Young-diagram inequalities for an SU(4) strip with three sites, two triangles and one square per cell

For each n ∈ ℤ, the sites aₙ, bₙ and cₙ have four states (colours), P swaps two sites, and

H = Σₙ [P(aₙ, bₙ) + P(aₙ, cₙ) + P(aₙ, bₙ₊₁) + P(bₙ, aₙ₊₁) + P(bₙ, cₙ₊₁) + P(cₙ, bₙ₊₁)].

Bound the ground-state energy per cell, e, in exact rationals.

Bounds are rounded outwards (lower ones down, upper ones up), but values after ≈ are rounded to the nearest. The gap and percentages come from the printed bounds.

Averaged over n, let x = ⟨P(aₙ, bₙ)⟩, y = ⟨P(aₙ, cₙ)⟩, z = ⟨P(aₙ, bₙ₊₁) + P(bₙ, aₙ₊₁)⟩/2 and u = ⟨P(bₙ, cₙ₊₁) + P(cₙ, bₙ₊₁)⟩/2, so that e = x + y + 2z + 2u. A block here is two groups of sites, with one coupling inside each and one between them. The sum P(A) of all swaps in a group equals Σ(column − row) over the boxes of its Young diagram, which has at most four rows and is written by row lengths. The swaps across are P(A; B) = P(A ∪ B) − P(A) − P(B), and α⊗β → γ gives the diagrams of A, B and A ∪ B. A block's lowest level, averaged over its images under the lattice's symmetries, is a linear inequality on the means, and a linear program combines these.

Single bonds give x ≥ −1, y ≥ −1, z ≥ −1 and u ≥ −1, so e ≥ −1 − 1 − 2 − 2 = −6. Such blocks of three or four gain nothing in x, y, z and u alone.

Blocks of five sites:
- P(b₁, b₂, c₂, b₃; a₂) is least for [211]⊗[1] → [2111], at −5 + 2 = −3, so x + y + 2z ≥ −3 (the last optimum had −4).
- P(c₁, a₂, a₃, c₃; b₂) is least for [211]⊗[1] → [2111], at −5 + 2 = −3, so x + z + 2u ≥ −3 (was −4).
- P(a₁, c₁, a₃, c₃; b₂) is least for [211]⊗[1] → [2111], at −5 + 2 = −3, so z + u ≥ −3/2 (was −2).
Then e = (1/3)(x + y + 2z) + (2/3)(x + z + 2u) + (2/3)y + (2/3)(z + u) ≥ −1 − 2 − 2/3 − 1 = −14/3 ≈ −4.6667. An optimal point is x = −2/3, y = −1, z = −2/3, u = −5/6.

Blocks of six sites:
- P(a₁, c₁, a₂, a₃, c₃; b₂) is least for [221]⊗[1] → [2211], at −5 + 2 = −3, tied with [311]⊗[1] → [3111], so x + 2z + 2u ≥ −3 (was −11/3).
Then e = (x + 2z + 2u) + y ≥ −3 − 1 = −4. An optimal point is x = −1, y = −1, z = −1/3, u = −2/3.

All two-group blocks of up to six among nine consecutive sites (ordered a₁, b₁, c₁, a₂, …), with 18 unknowns, stay at −4.

From above, take products of antisymmetrized blocks. A swap is −1 inside one, and between blocks its mean is the chance of equal colours. Periods of 1, 2, 3 and 4 cells were searched.
- Single sites, repeated every cell: give colour 1 to a₁, colour 2 to b₁ and colour 3 to c₁. Then x = 0, y = 0, z = 0 and u = 0, so e ≤ 0.
- Pairs, repeated every cell: antisymmetrize a₁c₁ in colours {1, 2}; give colour 3 to b₁. Then x = 0, y = −1, z = 0 and u = 0, so e ≤ −1.
- Up to four sites, repeated every three cells: antisymmetrize b₁a₂c₂ in colours {1, 2, 3}, b₂a₃c₃ in colours {1, 3, 4} and b₃a₄c₄ in colours {1, 2, 4}. Then x = 2/9, y = −1, z = (−3×1 + 3×2/9)/6 = −7/18 and u = (3×2/9 − 3×1)/6 = −7/18, so e ≤ −7/3 ≈ −2.3333.

Numerically, weighted clusters of 8 sites certify e ≥ −4.865 (0.7 s for the best cluster tried), and a matrix-product state of bond dimension 32 certifies e ≤ −3.106 (27 s). The gap between the rational bounds −4 and −7/3 is 1.67, about 36% of the best upper bound's depth below the infinite-temperature energy of 1.5.

The matrix-product state has x = −0.068, y = −0.964, z = −0.504 and u = −0.533 (uncertified).

With coupling J on the u bonds, e = x + y + 2z + 2Ju. Other blocks then matter too:
- 2P(a₁, b₂; c₁) − P(a₁, b₂) is least for [11]⊗[1] → [111], at 2(−3 + 1) − (−1) = −3, tied with [2]⊗[1] → [21], so 2y − z + 2u ≥ −3.

J | optimal x, y, z, u | e ≥
0 to 1 | −1, −1, −1/2, −1/2 | −3 − J
1 to 7/4 | 0, −1, −2/3, −5/6 | −7/3 − (5/3)J
7/4 to 4 | 0, −3/4, −1/2, −1 | −7/4 − 2J